Vibrational levels v = 0 to 6 of ²⁸Si³¹P

The ²Σ⁺ state of ²⁸Si³¹P, not rotating and with electron spin ignored, is modelled in cm⁻¹ on the whole line by

H = −2.936 d²/dx² + V, V = 38580y² + 1000y³ − 600y⁴ + 1100y⁵ + 4600y⁶, y = 1 − e⁻ˣ < 1.

Here x = 1.6(r − 2) for a bond length r in Å, and the reduced mass 14.7 u gives the kinetic coefficient K = 2.936. V was fitted to CCSD(T)/def2-TZVPP energies from 1.77 to 2.29 Å (rms error 0.8 cm⁻¹ about its unrounded minimum) and made to keep a single well outside that range; the rounded numbers define H.

Enclose the eigenvalues E₀ < … < E₆. Could a single Morse curve have these 7 levels? All claims are about this model, not about experiment.

Bounds, including derived ones and any figure marked "at least", are rounded outwards (lower ones down, upper ones up). Unless stated otherwise, widths and differences come from the printed numbers.

A lower bound on E₆ from a trial function needs one on E₇ first. The Morse curve M = 38380(y + 0.002)² − 16 lies under V, since V − M ≈ 15.85 − 153.5y + 200y² + 1000y³ − 600y⁴ + 1100y⁵ + 4600y⁶ is never negative for y ≤ 1 (Sturm's theorem). Its levels, 672.7105(v + ½) − 2.936(v + ½)² − 16, are lower bounds by the min–max principle: E₀ ≥ 319.6, E₁ ≥ 986.4, E₂ ≥ 1647.4, E₃ ≥ 2302.5, E₄ ≥ 2951.7, E₅ ≥ 3595.0, E₆ ≥ 4232.5 and E₇ ≥ 4864.1.

As trial functions take φ_v = exp(−(114.3 − v)x − 114.7e⁻ˣ) L_v^(228.6 − 2v)(229.4e⁻ˣ), with L a Laguerre polynomial. They are the eigenfunctions of a Morse curve close to 38626(y + 0.000872)², and their mean energies ε and variances σ² are rational. Kato's inequalities, ε − σ²/(β − ε) ≤ E_v ≤ ε + σ²/(ε − α) for E_(v−1) ≤ α < ε < β ≤ E_(v+1), pass each level's best bound so far to its neighbour. Going down, the first step is 4255.4651 − 97.351/(4864.1 − 4255.4651) for E₆. Going up from E₀ ≤ 335.832, the first step is 1003.1806 + 29.74/667.3486 for E₁.

v | ε | σ² | lower | upper
0 | 335.8315 | 13.34 | 335.811 | 335.832
1 | 1003.1806 | 29.74 | 1003.135 | 1003.226
2 | 1664.8300 | 30.70 | 1664.783 | 1664.877
3 | 2320.8324 | 26.56 | 2320.791 | 2320.873
4 | 2971.2394 | 28.28 | 2971.195 | 2971.283
5 | 3616.1007 | 47.61 | 3616.026 | 3616.175
6 | 4255.4651 | 97.351 | 4255.305 | 4255.618

Lehmann's method uses all functions at once: if (H − λ)(H − 4864.1) is negative on a j-dimensional space, at least j levels lie between λ and 4864.1, and as at most 7 lie below that, E_(7−j) > λ. Take exp(−(108.3 + k)x − 114.7e⁻ˣ) for k = 0, …, N − 1, which span φ₀ to φ₆ at N = 7. With Ritz values from above, the widths for some of the levels, in parts per million of the fundamental (667.4 cm⁻¹), are as follows. The first row is the table above, and the others are taken before rounding. Only the first row's time includes optimizing the exponents.

functions | E₀ | E₁ | E₃ | E₄ | E₅ | E₆ | time
one each | 31 | 140 | 120 | 130 | 220 | 470 | 700 ms
N = 7 | <0.001 | 0.0024 | 1.8 | 18 | 44 | 200 | 8 ms
N = 11 | <0.001 | <0.001 | <0.001 | 0.0013 | 0.031 | 0.99 | 10 ms
N = 15 | <0.001 | <0.001 | <0.001 | <0.001 | <0.001 | <0.001 | 20 ms

For v = 2 and 3, ε is provably below E_v (by up to 0.0039), so the mean alone would have been a false upper bound. The best of these enclosures for ²⁸Si³¹P, rounded outwards, are:

v | E_v | E_v − 2E_(v−1) + E_(v−2)
0 | [335.81212, 335.81213] | –
1 | [1003.17656, 1003.17657] | –
2 | [1664.83386, 1664.83387] | [−5.70716, −5.70712]
3 | [2320.83621, 2320.83622] | [−5.65497, −5.65493]
4 | [2971.23421, 2971.23422] | [−5.60437, −5.60433]
5 | [3616.07680, 3616.07681] | [−5.55543, −5.55539]
6 | [4255.41134, 4255.41135] | [−5.50807, −5.50803]

A Morse spectrum has equal second differences, so these levels are not one. Extrapolating it from the lowest three gives 15E₂ − 24E₁ + 10E₀ for v = 6. That lies in [4254.39142, 4254.39191], and is too low by at least 1.0 cm⁻¹.

Gaps and ratios use the printed bounds unless stated. Intermediate decimals and uncertified values are each rounded from full precision.